Bazley's bounds for two electrons on a 3-sphere

Two electrons on the surface of a 3-sphere in ℝ⁴ have H = −½(∇₁² + ∇₂²) + V, with V = 3/r along the chord r, for unit radius. For a radius of 3 bohr the energy is E/9 hartree. E is the second level of symmetry ³D°, whose states are functions of r times (x₁y₂ − x₂y₁)(z₁ + z₂) + (x₁z₂ − x₂z₁)(y₁ + y₂).

Bounds are rounded outwards (lower ones down, upper ones up). Gaps and other percentages come from the printed numbers.

Write the state as f(r) times the free state with orbital momenta 1 and 2. On f, H = 11/2 + K + V, and means ⟨…⟩ have the weight r⁴(4 − r²)^(5/2) on [0, 2]. Here Krᵏ = ¼k(k + 10) rᵏ − k(k + 3) rᵏ⁻², so Kr² = −10 + 6r² and Kr⁴ = −28r² + 14r⁴. ⟨Krᵏ⟩ = 0 and ⟨r⟩ = μ = (8192/2079)/π ≈ 1.254254 give ⟨r⁻¹⟩ = (11/16)μ, ⟨r²⟩ = 5/3, ⟨r³⟩ = (24/13)μ, ⟨r⁴⟩ = 10/3, ⟨r⁵⟩ = (256/65)μ, ⟨r⁶⟩ = 15/2, ⟨r⁷⟩ = (2048/221)μ, ⟨r⁸⟩ = 55/3 and ⟨r⁹⟩ = (98304/4199)μ.

K has eigenfunctions f₀ = 1, f₁ = 1 − (3/5)r² and f₂ = 1 − (7/5)r² + (2/5)r⁴, at 0, 6 and 14, and ⟨f₁²⟩ = ⟨1 − (6/5)r² + (9/25)r⁴⟩ = 1 − 2 + 6/5 = 1/5 and ⟨f₂²⟩ = ⟨1 − (14/5)r² + (69/25)r⁴ − (28/25)r⁶ + (4/25)r⁸⟩ = 1 − 14/3 + 46/5 − 42/5 + 44/15 = 1/15. If P projects on the first n, Schwarz's inequality gives Bazley's V ≥ P(PV⁻¹P)⁻¹P. K plus this smaller operator is an n × n matrix with all other levels untouched, so its levels are lower bounds. V⁻¹ = r/3 needs
⟨f₀|r|f₀⟩ = ⟨r⟩ = μ
⟨f₀|r|f₁⟩ = ⟨r − (3/5)r³⟩ = μ − (72/65)μ = −(7/65)μ
⟨f₁|r|f₁⟩ = ⟨r − (6/5)r³ + (9/25)r⁵⟩ = μ − (144/65)μ + (2304/1625)μ = (329/1625)μ
⟨f₀|r|f₂⟩ = ⟨r − (7/5)r³ + (2/5)r⁵⟩ = μ − (168/65)μ + (512/325)μ = −(3/325)μ
⟨f₁|r|f₂⟩ = ⟨r − 2r³ + (31/25)r⁵ − (6/25)r⁷⟩ = μ − (48/13)μ + (7936/1625)μ − (12288/5525)μ = −(903/27625)μ
⟨f₂|r|f₂⟩ = ⟨r − (14/5)r³ + (69/25)r⁵ − (28/25)r⁷ + (4/25)r⁹⟩ = μ − (336/65)μ + (17664/1625)μ − (57344/5525)μ + (393216/104975)μ = (2091/30875)μ.
Normalized, V⁻¹ ≈ [[0.4181, −0.1007, −0.01495], [−0.1007, 0.4232, −0.1184], [−0.01495, −0.1184, 0.4247]], which is inverted before rounding.
For n = 2, inverting and adding K gives [[2.537, 0.604], [0.604, 8.506]], with second eigenvalue 5.5215 + √(2.9845² + 0.604²) ≈ 8.567 < 14, so E − 11/2 ≥ 8.566.
For n = 3, inverting and adding K gives [[2.568, 0.690, 0.283], [0.690, 8.748, 0.790], [0.283, 0.790, 16.585]], with second eigenvalue 8.739 < 24, so E − 11/2 ≥ 8.739.

From above, ⟨1/r − (3/5)r⟩ = (11/16)μ − (3/5)μ = (7/80)μ and ⟨1/r − (6/5)r + (9/25)r³⟩ = (11/16)μ − (6/5)μ + (216/325)μ = (791/5200)μ give the Ritz matrix [[2.587, 0.736], [0.736, 8.862]], with second eigenvalue 5.7245 + √(3.1375² + 0.736²) ≈ 8.947. Here are the bounds on E − 11/2, with gaps relative to V's shift of this level, about 2.80.
n | lower | upper | gap
2 | 8.566 | 8.948 | 14%
3 | 8.739 | 8.811 | 2.6%
4 | 8.773 | 8.800 | 0.96%
8 | 8.7934 | 8.7960 | 0.093%
16 | 8.79555 | 8.79577 | 0.0079%
32 | 8.795740 | 8.795757 | 0.00061%
The last step divides the gap by 0.0079/0.00061 ≈ 13 ≈ 2^3.7, and 95% of the rest is the lower bound's, measured from the middle of the final enclosure. Even functions miss the cusp f′(0)/f(0) = 3/4. Inner projections and Rayleigh–Ritz on 6 powers of r, odd ones included (20 ms), give 8.7957561434 ≤ E − 11/2 ≤ 8.7957561470. Altogether 14.2957561434 ≤ E ≤ 14.2957561470.